Classical Heisenberg spins on the square lattice of alternating rows, with J₁, J₁′, J₁″, J₂ and J₃′

The infinite square lattice of alternating rows consists of the integer points (x, y), of type A for even y and B for odd y, with metric R² = x² + y². Each site has a classical unit vector S in three dimensions, and H = Σ J Sᵢ·Sⱼ, counting each pair once, with couplings labelled by symmetry class.

class | R² | example | pairs per site
1 | 1 | (0,0) to (0,1), A–B | 1
1′ | 1 | (0,0) to (1,0), A–A | 1/2
1″ | 1 | (0,1) to (1,1), B–B | 1/2
2 | 2 | (0,0) to (1,1), A–B | 2
3′ | 4 | (0,0) to (2,0), A–A, ends share no class-1 neighbours | 1/2

Bound the ground-state energy per site, E₀, for (J₁, J₁′, J₁″, J₂, J₃′) = (−4, 1, −2, 1, 1), (−4, −3, 3, −2, 1), (4, 2, 2, 1, −1) and (8, −5, 4, 5, 1).

Upper bounds given as decimals are rounded up. Gaps come from the printed bounds.

The Luttinger–Tisza method relaxes |S| = 1 on every site to ⟨|S|²⟩ = 1 on average. The energy is then a quadratic form in Fourier modes, so E₀ ≥ min λ(k), where λ is the lowest eigenvalue of Λ = ½ Σ J e^(ik·r), summed over the separations r from one sublattice to another. Here k·r = ux + vy, and the sublattices are those of (0,0) and (0,1). The nonzero upper entries are
Λ₁₁ = J₁′ cos u + J₃′ cos 2u
Λ₁₂ = J₁ cos v + 2J₂ cos u cos v
Λ₂₂ = J₁″ cos u

Symmetric points of the zone, with some exact eigenvalues, are:
k₁ = (0°, 0°)
k₂ = (0°, 90°): J₁″, J₁′ + J₃′
k₃ = (180°, 0°)
k₄ = (180°, 90°): −J₁″, J₃′ − J₁′

For (−4, 1, −2, 1, 1), in terms of each class's mean C = ⟨Sᵢ·Sⱼ⟩, the energy per site is E = −4C₁ + (1/2)C₁′ − C₁″ + 2C₂ + (1/2)C₃′ ≥ −8. A squared sum of the spins a, b, c, … of a cluster is never negative, and averaging it over the cluster's symmetry images constrains these means. Brackets give the classes of its pairs.
On the straight row a (0,0), b (1,0), c (2,0) [ab, bc in class 1′; ac in 3′], L₁ = ⟨|2a + 3b + 2c|²⟩ = 17 + 24C₁′ + 8C₃′ ≥ 0.
On the square a (0,0), b (1,0), c (0,1), d (1,1) [ac, bd in 1; ab in 1′; cd in 1″; ad, bc in 2], ⟨|a − b − c + d|²⟩ = 4 − 4C₁ − 2C₁′ − 2C₁″ + 4C₂, so L₂ = 2 − 2C₁ − C₁′ − C₁″ + 2C₂ ≥ 0. So E + 81/16 = (1/16)L₁ + L₂ + 2(1 − C₁) ≥ 0.
In floating point, λ = −2.8284, −2, −5.0828, 0 at the symmetric points. The least found is −5.1645, at k = (137.3°, 0°). That is weaker than the bound so far. The eigenvector there would need |S|² = (1.19, 0.81) on the sublattices.
Lyons and Kaplan fix ⟨|S|²⟩ on each type of site, so a shift of Λ’s diagonal that sums to zero costs unit spins nothing. Adding 53/50 on A and −53/50 on B lifts the least λ to −5.0625, at k = (138.6°, 0°).
Coplanar spins at azimuth k·r + φ on the site at r (one φ for each sublattice), with k = (138.6°, 0°), φ = (0°, 0°), all at polar angle 90° (as whenever none is given), have C = (1, −0.75011107, −0.75011107, −0.75011107, 0.12533323) and E ≤ −5.0624. So −81/16 ≤ E₀ ≤ −5.0624. Relative to the size of the upper bound, the gaps were 58% (bonds) and 0.0020% (squares, at the level of rounding).

For (−4, −3, 3, −2, 1), E = −4C₁ − (3/2)C₁′ + (3/2)C₁″ − 4C₂ + (1/2)C₃′ ≥ −23/2.
On (0,0), (1,0), (0,1) [ac in 1; ab in 1′; bc in 2], ⟨|a + b − 2c|²⟩ = 6 − 4C₁ + 2C₁′ − 4C₂, so L₃ = 3 − 2C₁ + C₁′ − 2C₂ ≥ 0.
On the sites of L₁, ⟨|2b − a − c|²⟩ = 6 − 8C₁′ + 2C₃′, so L₄ = 3 − 4C₁′ + C₃′ ≥ 0.
On (0,0), (0,1), (1,1) [ab in 1; bc in 1″; ac in 2], ⟨|2a − b − c|²⟩ = 6 − 4C₁ + 2C₁″ − 4C₂, so L₅ = 3 − 2C₁ + C₁″ − 2C₂ ≥ 0. So E + 15/2 = (1/2)L₃ + (1/2)L₄ + (3/2)L₅ ≥ 0.
Here λ = −7.8815, −2, −3, −3 at the symmetric points. The least found is −7.8815, at k₁. That is weaker than the bound so far. The eigenvector at (0°, 0°) would need |S|² = (1.30, 0.70) on the sublattices.
Adding 5/2 on A and −5/2 on B lifts the least λ to −15/2, at k₁.
Collinear spins with k = (0°, 0°), φ = (0°, 0°) have C = (1, 1, 1, 1, 1) and E = −15/2. So E₀ = −15/2. The gaps were 53% (bonds) and 0 (squares).

For (4, 2, 2, 1, −1), E = 4C₁ + C₁′ + C₁″ + 2C₂ − (1/2)C₃′ ≥ −17/2.
On the sites of L₂, ⟨|a + b + c + d|²⟩ = 4 + 4C₁ + 2C₁′ + 2C₁″ + 4C₂, so L₆ = 2 + 2C₁ + C₁′ + C₁″ + 2C₂ ≥ 0. So E + 9/2 = L₆ + 2(1 + C₁) + (1/2)(1 − C₃′) ≥ 0.
Here λ = −4.5208, 1, −4.5616, −3 at the symmetric points. The least found is −4.5616, at k₃. That is weaker than the bound so far. The eigenvector at (180°, 0°) would need |S|² = (1.24, 0.76) on the sublattices.
Adding 1/2 on A and −1/2 on B lifts the least λ to −9/2, at k₁ and k₃.
Collinear spins with k = (0°, 0°), φ = (0°, 180°) have C = (−1, 1, 1, −1, 1) and E = −9/2. So E₀ = −9/2. The gaps were 89% (bonds) and 0 (squares).

For (8, −5, 4, 5, 1), E = 8C₁ − (5/2)C₁′ + 2C₁″ + 10C₂ + (1/2)C₃′ ≥ −23. Better, E + 18 = (1/2)L₄ + 2L₆ + 4(1 + C₁) + (5/2)(1 − C₁′) + 6(1 + C₂) ≥ 0.
Here λ = −18.4391, −4, −4.3852, −4 at the symmetric points. The least found is −18.4391, at k₁. That is weaker than the bound so far. The eigenvector at (0°, 0°) would need |S|² = (1.22, 0.78) on the sublattices.
Adding 4 on A and −4 on B lifts the least λ to −18, at k₁.
Collinear spins with k = (0°, 0°), φ = (0°, 180°) have C = (−1, 1, 1, −1, 1) and E = −18. So E₀ = −18. The gaps were 28% (bonds) and 0 (squares).